Young-diagram inequalities for the SU(3) chain of corner-sharing pentagons

For each n ∈ ℤ, the sites aₙ, bₙ, cₙ and dₙ have three states (colours), P swaps two sites, and

H = Σₙ [−P(aₙ, bₙ) − P(bₙ, dₙ) − P(dₙ, aₙ₊₁) + 2 [P(aₙ, cₙ) + P(cₙ, aₙ₊₁)]].

Bound the ground-state energy per cell, e, in exact rationals.

Bounds and percentage ranges are rounded outwards (lower ends down, upper ends up), but values after ≈ are rounded to the nearest. The gap and percentages come from the printed bounds.

Averaged over n, let x = ⟨P(aₙ, bₙ) + P(dₙ, aₙ₊₁)⟩/2, y = ⟨P(bₙ, dₙ)⟩ and z = ⟨P(aₙ, cₙ) + P(cₙ, aₙ₊₁)⟩/2, so that e = −2x − y + 4z. A block here is two groups of sites, with one coupling inside each and one between them. The sum P(A) of all swaps in a group equals Σ(column − row) over the boxes of its Young diagram, which has at most three rows and is written by row lengths. The swaps across are P(A; B) = P(A ∪ B) − P(A) − P(B), and α⊗β → γ gives the diagrams of A, B and A ∪ B. A block's lowest level, averaged over its images under the lattice's symmetries, is a linear inequality on the means, and a linear program combines these.

Single bonds give x ≤ 1, y ≤ 1 and z ≥ −1, so e ≥ −2 − 1 − 4 = −7. Such blocks of three, four, five or six gain nothing in x, y and z alone.

Bring in the uncoupled p = ⟨P(aₙ, aₙ₊₁)⟩, which must cancel in the end:
- P(a₁, c₁, c₂; a₂) is least for [21]⊗[1] → [211], at −2 − 0 = −2, so 2z + p ≥ −2.
- 2P(a₁, a₂; c₁) − P(a₁, a₂) is least for [11]⊗[1] → [111], at 2(−3 + 1) − (−1) = −3, tied with [2]⊗[1] → [21], so 4z − p ≥ −3.
Then e = −2x − y + (2/3)(2z + p) + (2/3)(4z − p) ≥ −2 − 1 − 4/3 − 2 = −19/3 ≈ −6.3333. An optimal point is x = 1, y = 1, z = −5/6, p = −1/3.

Bring in the uncoupled q = ⟨P(aₙ, dₙ) + P(bₙ, aₙ₊₁)⟩/2, which must cancel in the end:
- −2P(a₁, d₁; b₁) + P(a₁, d₁) is least for [11]⊗[1] → [21], at −2(0 + 1) + (−1) = −3, tied with [2]⊗[1] → [3], so −2x − 2y + q ≥ −3.
- −2P(a₁, a₂; b₁) + P(a₁, a₂) is least for [11]⊗[1] → [21], at −2(0 + 1) + (−1) = −3, tied with [2]⊗[1] → [3], so −2x + p − 2q ≥ −3.
Then e = −(1/2)x + (1/2)(−2x − 2y + q) + (1/4)(−2x + p − 2q) + (1/2)(2z + p) + (3/4)(4z − p) ≥ −1/2 − 3/2 − 3/4 − 1 − 9/4 = −6. An optimal point is x = 1, y = 2/3, z = −5/6, p = −1/3, q = 1/3.

All two-group blocks of up to six among seven consecutive sites (ordered a₁, b₁, c₁, d₁, a₂, …), with 15 unknowns, give e ≥ −53/9 ≈ −5.8889 from 8 inequalities, a separate certificate that is not printed. The uncoupled p and q were picked with hindsight, by trying subsets of the means in this program's certificate.

From above, take products of antisymmetrized blocks. A swap is −1 inside one, and between blocks its mean is the chance of equal colours. Periods of 1, 2 and 3 cells were searched.
- Single sites, repeated every cell: give colour 1 to a₁, b₁, d₁ and colour 2 to c₁. Then x = 1, y = 1 and z = 0, so e ≤ −3.
- Pairs, repeated every two cells: antisymmetrize a₁c₁ in colours {1, 2} and a₂c₂ in colours {1, 3}; give colour 1 to b₁, d₁, b₂, d₂. Then x = 1/2, y = 1 and z = (−2×1 + 2×1/4)/4 = −3/8, so e ≤ −7/2 = −3.5.
- Up to three sites, repeated every three cells: antisymmetrize a₁c₁a₂ in a singlet and c₂a₃c₃ in a singlet; give colour 1 to b₁, d₁, b₂, d₂, b₃, d₃. Then x = 1/3, y = 1 and z = (−4×1 + 2×1/3)/6 = −5/9, so e ≤ −35/9 ≈ −3.8889.

Numerically, weighted clusters of 9 sites certify e ≥ −5.161 (0.7 s for the best cluster tried), and a matrix-product state of bond dimension 32 certifies e ≤ −4.896 (4 s). The gap between the rational bounds −53/9 (from all two-group blocks) and −35/9 is 2.00, about 38% of the best upper bound's depth below the infinite-temperature energy of 1/3. By the numerical bounds, the rational lower bound's own error is 36 to 50% of that gap.

The matrix-product state has x = 0.7108, y = 0.9579, z = −0.6291, p = 0.2256 and q = 0.5314 (uncertified). Its excess over −6 is the sum of each inequality's slack times its multiplier:

inequality | slack | multiplier | product
x ≤ 1 | 0.2892 | 1/2 | 0.1446
−2x − 2y + q ≥ −3 | 0.1940 | 1/2 | 0.0970
−2x + p − 2q ≥ −3 | 0.7412 | 1/4 | 0.1853
2z + p ≥ −2 | 0.9674 | 1/2 | 0.4837
4z − p ≥ −3 | 0.2580 | 3/4 | 0.1935

These products, from the rounded means, add up to 1.1041.